An electron in a layer with an electric field: local-energy bounds

In effective atomic units, H = −½ d²/dz² + 0.02z acts in the 1D continuum region 0 < z < 10, with ψ = 0 on both walls. The electric force is 0.02, towards the left wall. Bound E, the lowest level, from both sides.

Bounds, including intermediate ones, are rounded outwards (lower ones down, upper ones up). Gaps and shortfalls come from the printed numbers.

Since 0.02z ≥ 0, and the lowest level without it is at least 0.04934, E ≥ 0.04934.

Put z = 10x and write ψ = f(x). On 0 < x < 1,
  Hf = [−f″ + 40x f]/200.
The boundary conditions are f(0) = 0 and f(1) = 0. If f > 0 inside, E lies between the extremes of the local energy e = Hf/f (Barta). For e to stay finite, f needs f″(0) = 0 and f″(1) = 0.

For f = a₀ + a₁x + a₂x² + a₃x³ + a₄x⁴ that means a₀ = 0, a₂ = 0, a₀ + a₁ + a₂ + a₃ + a₄ = 0 and a₂ + 3a₃ + 6a₄ = 0, so f = x − 2x³ + x⁴ = x(1 − x)(1 + x − x²). Then e = (3 + 10x + 10x² − 10x³)/(50 + 50x − 50x²), which is least at x = 0 and greatest at x = 1, so 0.06 ≤ E ≤ 0.26.

Degree 5 allows:
  f = x(1 − x)(2 + 2x − 6x² + 3x³) = 2x − 8x³ + 9x⁴ − 3x⁵,
  f′ = 2 − 24x² + 36x³ − 15x⁴,
  f″ = −48x + 108x² − 60x³,
  200·Hf = 48x − 28x² + 60x³ − 320x⁴ + 360x⁵ − 120x⁶,
  e = (12 + 5x + 20x² − 60x³ + 30x⁴)/(100 + 100x − 300x² + 150x³).
Expand both polynomials in x^j(1 − x)^(4 − j):
j | numerator | denominator | ratio
0 | 12 | 100 | 0.1200
1 | 53 | 500 | 0.1060
2 | 107 | 600 | 0.1783
3 | 43 | 250 | 0.1720
4 | 7 | 50 | 0.1400
The denominators are positive, so f has no other zero and e is a weighted mean of the ratios. Rows 1 and 2, rounded outwards, prove 0.1060 ≤ E ≤ 0.1784. Subdivision sharpens that to 0.1177 ≤ E ≤ 0.1608, with e least near x = 0.07.

Degree 10 does better:
  f = x(1 − x)(11 + 11x − 41x² − 5x³ + 80x⁴ − 72x⁵ + 14x⁶ + 10x⁷ − 4x⁸) = 11x − 52x³ + 36x⁴ + 85x⁵ − 152x⁶ + 86x⁷ − 4x⁸ − 14x⁹ + 4x¹⁰,
  f′ = 11 − 156x² + 144x³ + 425x⁴ − 912x⁵ + 602x⁶ − 32x⁷ − 126x⁸ + 40x⁹,
  f″ = −312x + 432x² + 1700x³ − 4560x⁴ + 3612x⁵ − 224x⁶ − 1008x⁷ + 360x⁸,
  200·Hf = 312x + 8x² − 1700x³ + 2480x⁴ − 2172x⁵ + 3624x⁶ − 5072x⁷ + 3080x⁸ − 160x⁹ − 560x¹⁰ + 160x¹¹,
  e = (78 + 80x − 345x² + 275x³ − 268x⁴ + 638x⁵ − 630x⁶ + 140x⁷ + 100x⁸ − 40x⁹)/(550 + 550x − 2050x² − 250x³ + 4000x⁴ − 3600x⁵ + 700x⁶ + 500x⁷ − 200x⁸).
Expand both polynomials in x^j(1 − x)^(9 − j):
j | numerator | denominator | ratio
0 | 78 | 550 | 0.14182
1 | 782 | 5500 | 0.14218
2 | 3103 | 22150 | 0.14009
3 | 6652 | 47000 | 0.14153
4 | 8445 | 59550 | 0.14181
5 | 6776 | 48700 | 0.13914
6 | 3699 | 26550 | 0.13932
7 | 1326 | 9400 | 0.14106
8 | 279 | 2000 | 0.13950
9 | 28 | 200 | 0.14000
Rows 5 and 1, rounded outwards, prove 0.13913 ≤ E ≤ 0.14219. Subdivision sharpens that to 0.13991 ≤ E ≤ 0.14186, with e least near x = 0.96.

The next level is Δ ≈ 0.159 higher. Polynomials fitted to flatten e about a numerical solution's energy, checked exactly, give:
degree | lower | upper | gap/Δ | seconds
6 | 0.134 | 0.153 | 0.12 | 0.007
8 | 0.1400 | 0.1416 | 0.010 | 0.01
10 | 0.14076 | 0.14090 | 8.8e-4 | 0.02
12 | 0.1408323 | 0.1408355 | 2.0e-5 | 0.02
15 | 0.140833882 | 0.140833897 | 9.4e-8 | 0.02

At E ≈ 0.1408 the eigenfunction's series begins x − 4.69x³ + 3.33x⁴ + 6.61x⁵, and f/11 begins x − 4.73x³ + 3.27x⁴ + 7.73x⁵. The printed f of degree 10 has ⟨z⟩ ≈ 4.164, against 4.173 for the eigenfunction (both uncertified). Its bounds are 0.012 Δ apart, while its mean energy is only 6.8e-6 Δ above E (from unrounded values). The comparison bound falls short of the best upper bound by 0.58 Δ (potential's minimum).

Local-energy bounds on the same level with ∂ψ/∂z = −σψ at z = 10:
σ | lower | upper
0 | 0.13219 | 0.13220
0.1 | 0.13399 | 0.13400
1 | 0.13850 | 0.13851
∞ (ψ = 0) | 0.14083 | 0.14084